Building Bazley's bound for ¹A₁g, ³T₁u and ¹T₁u in two electrons on six charges 1/3 (regular octahedron, R = 5 bohr)

Two electrons move in the continuum around fixed point charges: X(1) and X(2) are the poles of a regular octahedron with every edge R, and X(3), X(4), X(5) and X(6) go round its equator, where R = 5. In atomic units Ĥ = h₁ + h₂ + 1/r₁₂, with h = −∇²/2 − (1/3)/r_X(1) − (1/3)/r_X(2) − (1/3)/r_X(3) − (1/3)/r_X(4) − (1/3)/r_X(5) − (1/3)/r_X(6). Energies omit the Coulomb energy among the centres, 12·(1/9)/5 + 3·(1/9)/7.071 ≈ 0.314. The point group is Oh, with X(1) at (0, 3.54, 0) and the others placed by symmetry. In each of the sectors ¹A₁g (totally symmetric), ³T₁u (transforming like z) and ¹T₁u, the levels are E₀ ≤ E₁ ≤ …, with each multiplet counted once. Which configurations carry the lower bound on E₀?

Bounds are rounded outwards (lower ones down, upper ones up), and M's diagonal is rounded up with a margin. Gaps and percentages come from the printed numbers.

The states of h below −0.092 are counted by the eigenvalues above 1 of its Birman–Schwinger kernel. Expanding that in 1710 Sturmians, with a bound on the rest, shows that eigenvalue number 30 is at most 0.943, so there are only 29: 3×a₁g + 4×t₁u + 2×eg + 2×t₂g + t₂u + a₂u. Gaussian orbitals |i⟩ approximate those, and a₁g + eg + t₂g more, marked °, allow for correlation. Bounds on their residuals prove h ≥ Σ eᵢ|i⟩⟨i| − 0.092(1 − P), where P projects on all 35. These are the main ones used below, with their radius about the centre of charge and their e:

orbital | √⟨r²⟩ | e
1a₁g | 3.58 | −0.4348
1t₁u | 4.66 | −0.3199
1eg | 5.74 | −0.2285
2a₁g | 7.21 | −0.2143
1t₂g | 6.8 | −0.1925
2t₁u | 9.4 | −0.1614
3t₁u | 9.3 | −0.1274
3a₁g | 13 | −0.1246
2t₂g | 13 | −0.1115
4a₁g° | 9.3 | −0.0671
3t₂g° | 9.6 | −0.0535

Without repulsion a configuration has its bare energy, the sum of its e. A state with an electron outside P is only known to lie above −0.4348 − 0.092 = −0.5268, a ceiling on every bound from these orbitals. Bazley's projection restores part of the repulsion: by Cauchy–Schwarz, 1/r₁₂ is at least the operator that is (Q r₁₂ Q)⁻¹ on a set Q of configurations and 0 elsewhere, so that replacement lowers every level. A bound is set either by an eigenvalue of the matrix inside Q or by something left outside. Q starts from the lowest configuration. Each later step adds the lowest one outside if that holds the bound down, and otherwise the one that gains most at that step. The first few give a certificate: with their bare energies D on a diagonal and a rounded matrix M ≥ Q r₁₂ Q, completing squares in D + M⁻¹ − x leaves as many negative ones as there are eigenvalues below x. That is done with the exact M⁻¹ and shown rounded, without terms under 0.0005, and rounding M and x can leave it a little below the table's row for the same configurations. The conclusions use each table's last row, and not these short certificates.

¹A₁g has 4·5/2 (a₁g⊗a₁g) + 4·5/2 (t₁u⊗t₁u) + 3·4/2 (eg⊗eg) + 3·4/2 (t₂g⊗t₂g) + 1·2/2 (t₂u⊗t₂u) + 1·2/2 (a₂u⊗a₂u) = 34 configurations. From above, 32 correlated Gaussians give −0.6510, which leaves 0.2186 to recover from bare (1a₁g)².

added to Q | its bare energy | bound set by | E₀ ≥ | recovered
(1a₁g)² | −0.4348 − 0.4348 = −0.8696 | Q's matrix | −0.6555 | 97.9%
(1t₁u)² | −0.3199 − 0.3199 = −0.6398 | Q's matrix | −0.6544 | 98.4%
1a₁g 4a₁g° | −0.4348 − 0.0671 = −0.5019 | Q's matrix | −0.6541 | 98.6%
1a₁g 3a₁g | −0.4348 − 0.1246 = −0.5594 | Q's matrix | −0.6536 | 98.8%
1a₁g 2a₁g | −0.4348 − 0.2143 = −0.6491 | Q's matrix | −0.6533 | 98.9%
1t₁u 2t₁u | −0.3199 − 0.1614 = −0.4813 | Q's matrix | −0.6532 | 99.0%
(1eg)² | −0.2285 − 0.2285 = −0.4570 | Q's matrix | −0.6531 | 99.0%
all 34 |  | Q's matrix | −0.6525 | 99.3%

For the first three, with x = −0.655:

rows of M | rows of M⁻¹, to four decimals | diagonal of D + M⁻¹ − x
4.68  −1.35  0.35 | 0.2293  0.0524  −0.0074 | 0.0147
−1.35  5.86  −0.36 | 0.0524  0.1831  0.0057 | 0.1983
0.35  −0.36  8.34 | −0.0074  0.0057  0.1205 | 0.2736

The quadratic form is about 0.274(v₃ − 0.027v₁ + 0.021v₂)² + 0.198(v₂ + 0.265v₁)² + 0.0006v₁². Outside Q nothing is below 1a₁g 2a₁g at −0.6491, so E₀ ≥ −0.655, against the table's −0.6541.

³T₁u has 4·4 (a₁g⊗t₁u) + 4·3 (t₁u⊗eg) + 4·3 (t₁u⊗t₂g) + 3·1 (eg⊗t₂u) + 3·1 (t₂g⊗t₂u) + 3·1 (t₂g⊗a₂u) = 49 configurations. From above, 64 correlated Gaussians give −0.5892, which leaves 0.1655 to recover from bare 1a₁g 1t₁u.

added to Q | its bare energy | bound set by | E₀ ≥ | recovered
1a₁g 1t₁u | −0.4348 − 0.3199 = −0.7547 | 1a₁g 2t₁u | −0.5962 | 95.8%
1a₁g 2t₁u | −0.4348 − 0.1614 = −0.5962 | Q's matrix | −0.5943 | 96.9%
1t₁u 2a₁g | −0.3199 − 0.2143 = −0.5342 | Q's matrix | −0.5929 | 97.8%
1t₁u 1t₂g | −0.3199 − 0.1925 = −0.5124 | Q's matrix | −0.5923 | 98.1%
1t₁u 1eg | −0.3199 − 0.2285 = −0.5484 | Q's matrix | −0.5918 | 98.4%
1t₁u 3a₁g | −0.3199 − 0.1246 = −0.4445 | Q's matrix | −0.5915 | 98.6%
1t₁u 4a₁g° | −0.3199 − 0.0671 = −0.3870 | Q's matrix | −0.5912 | 98.8%
all 49 |  | Q's matrix | −0.5905 | 99.2%

For the first three, with x = −0.594:

rows of M | rows of M⁻¹, to four decimals | diagonal of D + M⁻¹ − x
6.24  −0.94  −1.16 | 0.1666  0.0148  0.0220 | 0.0059
−0.94  9.50  0.74 | 0.0148  0.1073  −0.0075 | 0.1051
−1.16  0.74  8.28 | 0.0220  −0.0075  0.1245 | 0.1843

The quadratic form is about 0.184(v₃ + 0.119v₁ − 0.041v₂)² + 0.105(v₂ + 0.149v₁)² + 0.0009v₁². Outside Q nothing is below 1a₁g 3t₁u at −0.5622, so E₀ ≥ −0.594, against the table's −0.5929.

¹T₁u has 4·4 (a₁g⊗t₁u) + 4·3 (t₁u⊗eg) + 4·3 (t₁u⊗t₂g) + 3·1 (eg⊗t₂u) + 3·1 (t₂g⊗t₂u) + 3·1 (t₂g⊗a₂u) = 49 configurations. From above, 64 correlated Gaussians give −0.5430, which leaves 0.2117 to recover from bare 1a₁g 1t₁u.

added to Q | its bare energy | bound set by | E₀ ≥ | recovered
1a₁g 1t₁u | −0.4348 − 0.3199 = −0.7547 | 1a₁g 2t₁u | −0.5962 | 74.9%
1a₁g 2t₁u | −0.4348 − 0.1614 = −0.5962 | 1a₁g 3t₁u | −0.5622 | 90.9%
1a₁g 3t₁u | −0.4348 − 0.1274 = −0.5622 | 1t₁u 1eg | −0.5484 | 97.4%
1t₁u 1eg | −0.3199 − 0.2285 = −0.5484 | Q's matrix | −0.5463 | 98.4%
1t₁u 1t₂g | −0.3199 − 0.1925 = −0.5124 | Q's matrix | −0.5454 | 98.9%
1t₁u 3t₂g° | −0.3199 − 0.0535 = −0.3734 | Q's matrix | −0.5452 | 99.0%
1t₁u 2t₂g | −0.3199 − 0.1115 = −0.4314 | Q's matrix | −0.5451 | 99.0%
all 49 |  | Q's matrix | −0.5448 | 99.1%

For the first five, with x = −0.547:

rows of M | rows of M⁻¹, to four decimals | diagonal of D + M⁻¹ − x
4.69  −1.14  0.16  −1.01  −0.90 | 0.2323  0.0251  −0.0023  0.0381  0.0247 | 0.0246
−1.14  9.46  −0.18  0.23  0.75 | 0.0251  0.1094  0.0025  0.0010  −0.0087 | 0.0602
0.16  −0.18  9.32  −0.77  0.74 | −0.0023  0.0025  0.1097  0.0153  −0.0129 | 0.0945
−1.01  0.23  −0.77  5.68  0.43 | 0.0381  0.0010  0.0153  0.1855  −0.0081 | 0.1841
−0.90  0.75  0.74  0.43  7.12 | 0.0247  −0.0087  −0.0129  −0.0081  0.1463 | 0.1809

The quadratic form is about 0.184(v₄ + 0.207v₁ + 0.006v₂ + 0.083v₃ − 0.044v₅)² + 0.181(v₅ + 0.146v₁ − 0.048v₂ − 0.068v₃)² + 0.0924(v₃ − 0.040v₁ + 0.019v₂)² + 0.0598(v₂ + 0.438v₁)² + 0.0013v₁². Outside Q nothing is below 1t₁u 2a₁g at −0.5342, so E₀ ≥ −0.547, against the table's −0.5454. Ignoring everything outside Q, 1a₁g 1t₁u alone, with its own ⟨r₁₂⟩, would give the false −0.7547 + 1/4.671 ≈ −0.541. Using only M's diagonal would give −0.541, which is 0.0020 above the upper bound.

Taking out of the full Q every configuration with an orbital of one symmetry lowers the bounds by:

orbitals | ¹A₁g | ³T₁u | ¹T₁u
a₁g | 0.2171 (to bare (1a₁g)²) | 0.1642 (to bare 1a₁g 1t₁u) | 0.2099 (to bare 1a₁g 1t₁u)
t₁u | 0.0013 | 0.1642 (to bare 1a₁g 1t₁u) | 0.2099 (to bare 1a₁g 1t₁u)
eg | 0.0001 | 0.0006 | 0.0036 (to bare 1t₁u 1eg)
t₂g | 0.0001 | 0.0010 | 0.0013
t₂u | under 0.0001 | under 0.0001 | under 0.0001
a₂u | under 0.0001 | under 0.0001 | under 0.0001

The full bounds took 37 s. In the vector that attains each (uncertified), the slack comes from the projected repulsion and from replacing h by e. Those two parts reach from the unrounded bound up to that vector's own true energy, and so need not add up to the gap to the Gaussians' upper bound. That gap is also given relative to the ionization energy (the ion's ground energy, from a separate trial function, less this level's upper bound: −0.435 + 0.651 = 0.216 for ¹A₁g, −0.435 + 0.589 = 0.154 for ³T₁u, −0.435 + 0.543 = 0.108 for ¹T₁u).

sector | leading weights | true − projected repulsion | ⟨h₁ + h₂⟩ − bare | gap
¹A₁g | (1a₁g)² 0.856, (1t₁u)² 0.069, 1a₁g 2a₁g 0.068 | 0.1867 − 0.1842 = 0.0025 | 0.0001 | 0.0015 (0.69%)
³T₁u | 1a₁g 1t₁u 0.935, 1a₁g 2t₁u 0.026, 1t₁u 2a₁g 0.018 | 0.1533 − 0.1515 = 0.0018 | 0.0002 | 0.0013 (0.84%)
¹T₁u | 1a₁g 1t₁u 0.760, 1a₁g 2t₁u 0.170, 1t₁u 1eg 0.038 | 0.1717 − 0.1675 = 0.0042 | 0.0002 | 0.0018 (1.7%)